Three-index conditions on a few orbitals: the pyrazine radical anion (C₄H₄N₂⁻) with C1–H1 at 1.6 Å, (7e, 7o)

The model geometry is planar D2h, with these bond lengths in Å: C1–C2, C3–C4 1.36; C1–N2, C2–N1, C3–N1, C4–N2 1.37; C1–H1, C2–H2, C3–H3, C4–H4 1.09. Angles: C3–N1–C2 111°, H2–C2–N1 115°. From there C1–H1 is set to 1.6 Å, the pieces moving rigidly. H is the Coulomb Hamiltonian of 7 electrons in the 7 natural orbitals of a ²A″ CASSCF/6-31G solution, with 18 inner orbitals (17 a′, 1 a″) kept full. This finite model is defined by its integrals in double precision, and its lower bounds say nothing about the continuum.

Orbitals (Cs labels; main atomic weights):
1 (a″): π(C–N); N1 2p 38%, N2 2p 27%, C2 2p 17%
2 (a″): π(C1–C2, C1–N2); C1 2p 49%, C2 2p 32%
3 (a′): σ(C1–H1); H1 1s 53%, C1 2p 35%
4 (a″): π*(C–N); N2 2p 37%, N1 2p 37%
5 (a′): σ*(C1–H1); H1 1s 47%, C1 2p 35%
6 (a″): π*(C1–C2); C1/C2 2p 85%, N 2p 15%
7 (a″): π*(C3–C4); C3 2p 36%, C4 2p 36%, non-valence 12%

The determinant Φ with occupations |2221000⟩ and unpaired spins up lies at −262.4182 hartree. E is H's lowest doublet eigenvalue, in millihartree (mEh) from there, and −E will be called the correlation energy. On which orbitals must T1 and T2′ be imposed to mend the DQG lower bound?

Energy bounds are rounded outwards (lower ones down, upper ones up). The gaps and percentages that follow come from the printed numbers.

⟨H⟩ is linear in the one- and two-electron density matrices (the moments), so its minimum under conditions that every state obeys is a lower bound, here certified in interval arithmetic. The minimizing moments are called the optimum. With annihilators a, occupations n = a†a and their total N, ⟨B†B⟩ ≥ 0 for any linear combination B of monomials aa (D), a†a† (Q) or a†a (G). For aaa (T1) or a†aa (T2), the three-electron terms cancel in ⟨B†B + BB†⟩ ≥ 0. T2′ is ⟨B†B + CC†⟩ ≥ 0, where C is of type a†aa and B adds single annihilators to it. With S_z = S = 1/2, the sum rules are ⟨X(N↑ − 4)⟩ = ⟨X(N↓ − 3)⟩ = ⟨XS₊⟩ = 0 for X = 1 or a†a.

Full CI (404 ²A″ functions) gives a state Ψ with the leading weights |2221000⟩ 0.888, |2201200⟩ 0.035, |1221001⟩ 0.018, |2021020⟩ 0.014, |1221010⟩ 0.0089, |2111110⟩ 0.0040 and occupations 1.950, 1.939, 1.918, 0.997, 0.082, 0.074, 0.041. Ψ proves E ≤ −93.701 and is numerically exact, so a lower bound's gap to that is its own slack. DQG gives E ≥ −103.37 in 0.7 s, a gap of 9.669 mEh, or 10% of the correlation energy.

Restricted to k orbitals, T1 and T2′ are matrices with one row for each operator, or C(2k,3) + 2k C(2k,2) + 2k rows. The DQG optimum, with (uncertified) occupations 1.939, 1.929, 1.912, 0.991, 0.093, 0.084, 0.052, violates them by over 10⁻⁵ on 7 of the 21 pairs, 32 of the 35 triples and 35 of the 35 quadruples of orbitals. An eigenvalue is the least value of a condition's mean square over B with coefficients of norm 1. Each line below adds the conditions on one of the most violated sets to DQG, or on all sets of a size at once, as separate matrices.
orbitals | rows | lowest eigenvalue | E ≥ | DQG gap closed
{3,4} | 32 | −0.0020 | −103.37 | 0%
{5,7} | 32 | −0.0013 | −103.37 | 0%
{2,3,4} | 116 | −0.0064 | −103.33 | 0.4%
{5,6,7} | 116 | −0.0052 | −103.35 | 0.2%
{3,5,7} | 116 | −0.0042 | −103.32 | 0.5%
{1,2,4,6} | 288 | −0.013 | −101.54 | 19%
{1,4,6,7} | 288 | −0.011 | −101.72 | 17%
{1,2,4,7} | 288 | −0.0089 | −102.61 | 7.9%
{2,4,6,7} | 288 | −0.0083 | −102.64 | 7.5%
all pairs | 672 | – | −103.34 | 0.3%
all triples | 4060 | – | −102.91 | 4.8%

Now grow the best of those quadruples, 1 [π(C–N)], 2 [π(C1–C2, C1–N2)], 4 [π*(C–N)] and 6 [π*(C1–C2)], by adding each time the orbital that exposes the lowest eigenvalue. The DQG optimum violates T1 on the set. Take B₁ = a₆↑a₂↑a₁↓ and B₂ = a₄↓a₄↑a₂↑ (braces are anticommutators).
rounded mean of | Ψ | DQG
{B₁†, B₁} = n₁↓n₂↑n₆↑ + (1−n₁↓)(1−n₂↑)(1−n₆↑) = 1 − n₁↓ − n₂↑ − n₆↑ + n₁↓n₂↑ + n₁↓n₆↑ + n₂↑n₆↑ | 0.0135 | 0.0073
{B₂†, B₂} = n₂↑n₄↑n₄↓ + (1−n₂↑)(1−n₄↑)(1−n₄↓) | 0.0066 | 0.0022
{B₁†, B₂} = −[n₂↑ + (1−n₂↑)]a†₁↓a†₆↑a₄↓a₄↑ = −a†₁↓a†₆↑a₄↓a₄↑ | −0.0050 | −0.0077
In the last column the cross term's size exceeds the Cauchy–Schwarz limit √(0.0073×0.0022) = 0.0040. For B = B₁ + B₂, ⟨B†B + BB†⟩ = 0.0073 + 0.0022 − 2×0.0077 = −0.0059, against 0.0101 in Ψ.
The DQG optimum violates T2′ on the set. Take B₁ = a†₆↑a₂↓a₁↓, B₂ = a†₁↑a₆↓a₄↓ and B₃ = a†₁↑a₄↓a₁↓, with {B₁†, B₂} = 0.
rounded mean of | Ψ | DQG
{B₁†, B₁} = n₁↓n₂↓(1−n₆↑) + (1−n₁↓)(1−n₂↓)n₆↑ = n₆↑ + n₁↓n₂↓ − n₁↓n₆↑ − n₂↓n₆↑ | 0.9286 | 0.9480
{B₂†, B₂} = (1−n₁↑)n₄↓n₆↓ + n₁↑(1−n₄↓)(1−n₆↓) | 0.9359 | 0.9392
{B₃†, B₃} = (1−n₁↑)n₁↓n₄↓ + n₁↑(1−n₁↓)(1−n₄↓) | 0.0088 | 0.0059
{B₁†, B₃} = [n₁↓ + (1−n₁↓)]a†₁↑a†₂↓a₆↑a₄↓ = a†₁↑a†₂↓a₆↑a₄↓ | 0.0438 | 0.0655
{B₂†, B₃} = −[(1−n₁↑)n₄↓ − n₁↑(1−n₄↓)]a†₆↓a₁↓ = (n₁↑ − n₄↓)a†₆↓a₁↓ | 0.0398 | 0.0492
For B = B₁ + B₂ − 14B₃, the last column gives ⟨B†B + BB†⟩ = 0.9480 + 0.9392 + 196×0.0059 − 28×0.0655 − 28×0.0492 = −0.1680, against 1.2485 in Ψ. With 288 rows on {1,2,4,6} (1.0 s), E ≥ −101.54: 19% of the DQG gap is closed.

Adding orbital 3, 5 or 7 would expose an eigenvalue of −0.0066, −0.0062 or −0.013, so 7 [π*(C3–C4)] is next. The previous optimum violates T1 on the enlarged set. Take B₁ = a₆↑a₄↑a₁↑ and B₂ = a₇↑a₄↑a₁↑.
rounded mean of | Ψ | optimum
{B₁†, B₁} = n₁↑n₄↑n₆↑ + (1−n₁↑)(1−n₄↑)(1−n₆↑) = 1 − n₁↑ − n₄↑ − n₆↑ + n₁↑n₄↑ + n₁↑n₆↑ + n₄↑n₆↑ | 0.020 | 0.015
{B₂†, B₂} = n₁↑n₄↑n₇↑ + (1−n₁↑)(1−n₄↑)(1−n₇↑) | 0.003 | −0.001
{B₁†, B₂} = [n₁↑n₄↑ − (1−n₁↑)(1−n₄↑)]a†₆↑a₇↑ = −(1 − n₁↑ − n₄↑)a†₆↑a₇↑ | 0.005 | 0.008
The last column's −0.001 for B₂ is already impossible, and the cross term makes it worse. For B = B₁ − 2B₂, ⟨B†B + BB†⟩ = 0.015 − 4×0.001 − 4×0.008 = −0.021, against 0.012 in Ψ.
The previous optimum violates T2′ on the enlarged set. Take B₁ = a†₇↓a₄↑a₁↑, B₂ = a†₇↓a₆↑a₄↑ and B₃ = a†₇↓a₇↑a₄↑.
rounded mean of | Ψ | optimum
{B₁†, B₁} = n₁↑n₄↑(1−n₇↓) + (1−n₁↑)(1−n₄↑)n₇↓ = n₇↓ + n₁↑n₄↑ − n₁↑n₇↓ − n₄↑n₇↓ | 0.9481 | 0.9395
{B₂†, B₂} = n₄↑n₆↑(1−n₇↓) + (1−n₄↑)(1−n₆↑)n₇↓ | 0.0246 | 0.0217
{B₃†, B₃} = n₄↑n₇↑(1−n₇↓) + (1−n₄↑)(1−n₇↑)n₇↓ | 0.0085 | 0.0050
{B₁†, B₂} = −[n₄↑(1−n₇↓) − (1−n₄↑)n₇↓]a†₁↑a₆↑ = −(n₄↑ − n₇↓)a†₁↑a₆↑ | 0.0407 | 0.0415
{B₁†, B₃} = −[n₄↑(1−n₇↓) − (1−n₄↑)n₇↓]a†₁↑a₇↑ = −(n₄↑ − n₇↓)a†₁↑a₇↑ | −0.0544 | −0.0531
{B₂†, B₃} = [n₄↑(1−n₇↓) − (1−n₄↑)n₇↓]a†₆↑a₇↑ = (n₄↑ − n₇↓)a†₆↑a₇↑ | 0.0028 | 0.0062
For B = B₁ − 4B₂ + 10B₃, the last column gives ⟨B†B + BB†⟩ = 0.9395 + 16×0.0217 + 100×0.0050 − 8×0.0415 − 20×0.0531 − 80×0.0062 = −0.1033, against 0.5541 in Ψ. With 580 rows on {1,2,4,6,7} (2.3 s), E ≥ −97.89: 57% of the DQG gap is closed.

Adding orbital 3 or 5 would expose an eigenvalue of −0.0090 or −0.0076, so 3 [σ(C1–H1)] is next. The previous optimum violates T2′ on the enlarged set. For B = a†₃↑a₃↓a₂↓, {B†, B} = n₂↓(1−n₃↑)n₃↓ + (1−n₂↓)n₃↑(1−n₃↓) = n₃↑ − n₂↓n₃↑ + n₂↓n₃↓ − n₃↑n₃↓ has the mean 0.0004 in Ψ, but −0.0012 in that optimum. With 1,024 rows on {1,2,3,4,6,7} (3.5 s), E ≥ −97.23: 64% of the DQG gap is closed.

Orbital 5 [σ*(C1–H1)] comes last. The previous optimum violates T1 on the enlarged set. Take B₁ = a₅↓a₅↑a₂↓ and B₂ = a₆↑a₅↓a₃↓.
rounded mean of | Ψ | optimum
{B₁†, B₁} = n₂↓n₅↑n₅↓ + (1−n₂↓)(1−n₅↑)(1−n₅↓) = 1 − n₂↓ − n₅↑ − n₅↓ + n₂↓n₅↑ + n₂↓n₅↓ + n₅↑n₅↓ | 0.0686 | 0.0628
{B₂†, B₂} = n₃↓n₅↓n₆↑ + (1−n₃↓)(1−n₅↓)(1−n₆↑) | 0.0023 | 0.0005
{B₁†, B₂} = −[n₅↓ + (1−n₅↓)]a†₂↓a†₅↑a₆↑a₃↓ = −a†₂↓a†₅↑a₆↑a₃↓ | −0.0108 | −0.0140
In the last column the cross term's size exceeds the Cauchy–Schwarz limit √(0.0628×0.0005) = 0.0056. For B = B₁ + 3B₂, ⟨B†B + BB†⟩ = 0.0628 + 9×0.0005 − 6×0.0140 = −0.0167, against 0.0245 in Ψ.
The previous optimum violates T2′ on the enlarged set. Take B₁ = a†₆↑a₅↓a₂↓ and B₂ = a†₅↑a₅↓a₃↓.
rounded mean of | Ψ | optimum
{B₁†, B₁} = n₂↓n₅↓(1−n₆↑) + (1−n₂↓)(1−n₅↓)n₆↑ = n₆↑ + n₂↓n₅↓ − n₂↓n₆↑ − n₅↓n₆↑ | 0.0622 | 0.0564
{B₂†, B₂} = n₃↓(1−n₅↑)n₅↓ + (1−n₃↓)n₅↑(1−n₅↓) | 0.0023 | 0.0009
{B₁†, B₂} = −[n₅↓ + (1−n₅↓)]a†₂↓a†₅↑a₆↑a₃↓ = −a†₂↓a†₅↑a₆↑a₃↓ | −0.0108 | −0.0140
In the last column the cross term's size exceeds the Cauchy–Schwarz limit √(0.0564×0.0009) = 0.0071. For B = B₁ + 3B₂, ⟨B†B + BB†⟩ = 0.0564 + 9×0.0009 − 6×0.0140 = −0.0195, against 0.0181 in Ψ. With 1,652 rows on {1,2,3,4,5,6,7} (9.5 s), E ≥ −94.001: 97% of the DQG gap is closed, and 0.300 mEh (0.32% of the correlation energy) is left.

So 5 of the 7 orbitals, with 35% of the rows, bring 58% of what all 7 gain.